A quantum dot of 20 unit cubes in three layers

Layer 1:
· · · · ·
A B C D E
F G H I ·

Layer 2:
· · J · ·
K L M · ·
N O P · ·

Layer 3:
· · · · ·
· Q R · ·
· S T · ·

Layers are stacked along z, with x to the right and y up the page. Bound the lowest eigenvalue λ of the continuum −∇² in the union of A to T, with ψ = 0 on its surface. Is the seven-point finite-difference eigenvalue a bound here?

Bounds are rounded outwards (lower ones down, upper ones up). Gaps come from the printed bounds.

Enlarging the dot lowers λ, so the enclosing 5×3×3 box gives λ ≥ π²(1/25 + 1/9 + 1/9) ≥ 2.588. The ball of the same volume 20, with a radius just under 1.6839, lies lower too (Faber–Krahn), so λ ≥ π²/1.6839² ≥ 3.480. Along a wall-to-wall chord of length ℓ, the kinetic energy is at least π²/ℓ² per unit probability. Summed over the axis-parallel chords through a point, 1/ℓ² is 1/9 + 1/9 + 1/9 = 1/3 in M and P; 1/25 + 1/9 + 1/4 = 361/900 in B and C; 1/16 + 1/9 + 1/4 = 61/144 in G and H; 1/9 + 1/9 + 1/4 = 17/36 in L and O; 1/25 + 1/4 + 1/4 = 27/50 in A; 1/16 + 1/4 + 1/4 = 9/16 in F; and no less in D, E, I, J, K, N, Q, R, S and T. So λ ≥ π²/3 ≥ 3.289.

A plane section, which costs at least its own lowest level (certified separately), can replace two of the chords. Each cube then pays for its section and for the chord normal to it.

normal | sections and their lower bounds | a cheapest cube | λ ≥
x | CHJMPRT 3.26; BGLOQS 3.56; AFKN 4.93; DI 12.33; E 19.73 | C: 3.26 + π²/25 | 3.65
y | ABCDEKLMQR, FGHINOPST 2.67; J 19.73 | M: 2.67 + π²/9 | 3.76
z | ABCDEFGHI 3.05; JKLMNOP 3.47; QRST 4.93 | B: 3.05 + π²/9 | 4.14

The inscribed 3×2×2 box ABCFGHKLMNOP gives λ ≤ 11π²/18 ≤ 6.032. A better trial state mixes the normalized ground states of two boxes, each extended by zero: u₁ on ABCFGHKLMNOP (3×2×2, level 6.032) and u₂ on BCGHLMOPQRST (2×2×3, level 6.032). Where they overlap, (∫uᵢuⱼ, ∫∇uᵢ·∇uⱼ) is (0.656, 3.06) for u₁u₂. These are rounded to the safe side, and ψ = u₁ + u₂ has ∫ψ² ≥ 3.312 and ∫|∇ψ|² ≤ 18.184, so λ ≤ 5.491.

Hersch's method gives each shared face its own number p, and adds p∫ψ² over that face to the energy on one side and −p∫ψ² on the other, which changes nothing in total. Each cube then separates into intervals with these Robin coefficients at their ends (∞ at walls), and λ is at least the lowest cube's level. The table gives each interval's two coefficients and its ground state, with rounded constants and coordinates measured within the cube, and adds up the exact levels, each rounded down.

cube | x ends: ground state | y | z | level ≥
A | (∞, −0.7): sin(0.921x) | (0, ∞): cos(πy/2) | (∞, −0.38): sin(1.28z) | 0.84 + 2.46 + 1.64 = 4.94
B | (0.7, 0.34): cos(0.966x − 0.63) | (0.02, ∞): sin(1.58(1−y)) | (∞, −0.44): sin(1.23z) | 0.93 + 2.50 + 1.50 = 4.93
C | (−0.34, 2.76): sin(0.894(1−x) + 0.31) | (0.1, ∞): sin(1.63(1−y)) | (∞, −0.45): sin(1.22z) | 0.79 + 2.66 + 1.47 = 4.92
D | (−2.76, 3.85): sinh(2.76(1−x) + 0.90) | (0.11, ∞): sin(1.64(1−y)) | (∞, ∞): sin(πz) | −7.60 + 2.68 + 9.86 = 4.94
E | (−3.85, ∞): sinh(3.85(1−x)) | (∞, ∞): sin(πy) | (∞, ∞): sin(πz) | −14.80 + 9.86 + 9.86 = 4.92
F | (∞, −0.69): sin(0.935x) | (∞, 0): sin(πy/2) | (∞, −0.39): sin(1.27z) | 0.87 + 2.46 + 1.62 = 4.95
G | (0.69, 0.39): cos(0.987x − 0.61) | (∞, −0.02): sin(1.56y) | (∞, −0.42): sin(1.25z) | 0.97 + 2.42 + 1.55 = 4.94
H | (−0.39, 2.7): sin(0.834(1−x) + 0.30) | (∞, −0.1): sin(1.50y) | (∞, −0.23): sin(1.41z) | 0.69 + 2.26 + 1.98 = 4.93
I | (−2.7, ∞): sinh(2.67(1−x)) | (∞, −0.11): sin(1.50y) | (∞, ∞): sin(πz) | −7.16 + 2.24 + 9.86 = 4.94
J | (∞, ∞): sin(πx) | (−3.85, ∞): sinh(3.85(1−y)) | (∞, ∞): sin(πz) | 9.86 − 14.80 + 9.86 = 4.92
K | (∞, −1.21): sinh(0.811x) | (−0.02, ∞): sin(1.56(1−y)) | (0.38, ∞): sin(1.78(1−z)) | −0.66 + 2.42 + 3.17 = 4.93
L | (1.21, 0.14): cos(1.01x − 0.87) | (0.05, ∞): sin(1.60(1−y)) | (0.44, 1.2): cos(1.16z − 0.36) | 1.02 + 2.56 + 1.35 = 4.93
M | (−0.14, ∞): sin(1.48(1−x)) | (0.03, 3.85): sin(1.27(1−y) + 0.32) | (0.45, 0.85): cos(1.07z − 0.40) | 2.17 + 1.62 + 1.14 = 4.93
N | (∞, −1.24): sinh(0.869x) | (∞, 0.02): sin(1.58y) | (0.39, ∞): sin(1.79(1−z)) | −0.76 + 2.50 + 3.18 = 4.92
O | (1.24, 0.33): cos(1.12x − 0.84) | (∞, −0.05): sin(1.54y) | (0.42, 1.18): cos(1.15z − 0.35) | 1.25 + 2.36 + 1.32 = 4.93
P | (−0.33, ∞): sin(1.33(1−x)) | (∞, −0.03): sin(1.55y) | (0.23, 0.64): cos(0.882z − 0.25) | 1.76 + 2.40 + 0.77 = 4.93
Q | (∞, 0.29): sin(1.74x) | (0.05, ∞): sin(1.60(1−y)) | (−1.2, ∞): sinh(0.790(1−z)) | 3.01 + 2.56 − 0.63 = 4.94
R | (−0.29, ∞): sin(1.36(1−x)) | (0.1, ∞): sin(1.63(1−y)) | (−0.85, ∞): sin(0.661(1−z)) | 1.85 + 2.66 + 0.43 = 4.94
S | (∞, 0.36): sin(1.77x) | (∞, −0.05): sin(1.54y) | (−1.18, ∞): sinh(0.748(1−z)) | 3.13 + 2.36 − 0.56 = 4.93
T | (−0.36, ∞): sin(1.30(1−x)) | (∞, −0.1): sin(1.50y) | (−0.64, ∞): sin(1.00(1−z)) | 1.69 + 2.26 + 1.00 = 4.95

Hence λ ≥ 4.92, set by C, E, J and N, which beats the planes' 4.14. Subdividing tightens this. Each row below uses the optimal p on its grid for the lower bound, and Rayleigh–Ritz with piecewise triquadratic functions for the upper one. Graded parts grow as 1:3:5 from both ends.

parts per side | numbers p | functions | lower | upper | gap/upper | time
1 | 33 | 73 | 4.94 | 5.17 | 4.4% | 7 ms
2 equal | 372 | 891 | 5.01 | 5.13 | 2.3% | 40 ms
4 equal | 3408 | 8599 | 5.059 | 5.113 | 1.1% | 0.7 s
4 graded | 3408 | 8599 | 5.071 | 5.110 | 0.76% | 0.7 s
6 graded | 11988 | 30803 | 5.087 | 5.107 | 0.39% | 9.6 s

On a box, the seven-point Laplacian always underestimates λ. On this region it gives, in floating point:

spacing | inner points | eigenvalue | verdict
1/2 | 73 | 5.043 | too low
1/3 | 329 | 5.104 | inside the enclosure
1/4 | 891 | 5.118 | too high
1/6 | 3413 | 5.121 | too high
1/8 | 8599 | 5.119 | too high

It errs on both sides, so it is no bound of either kind.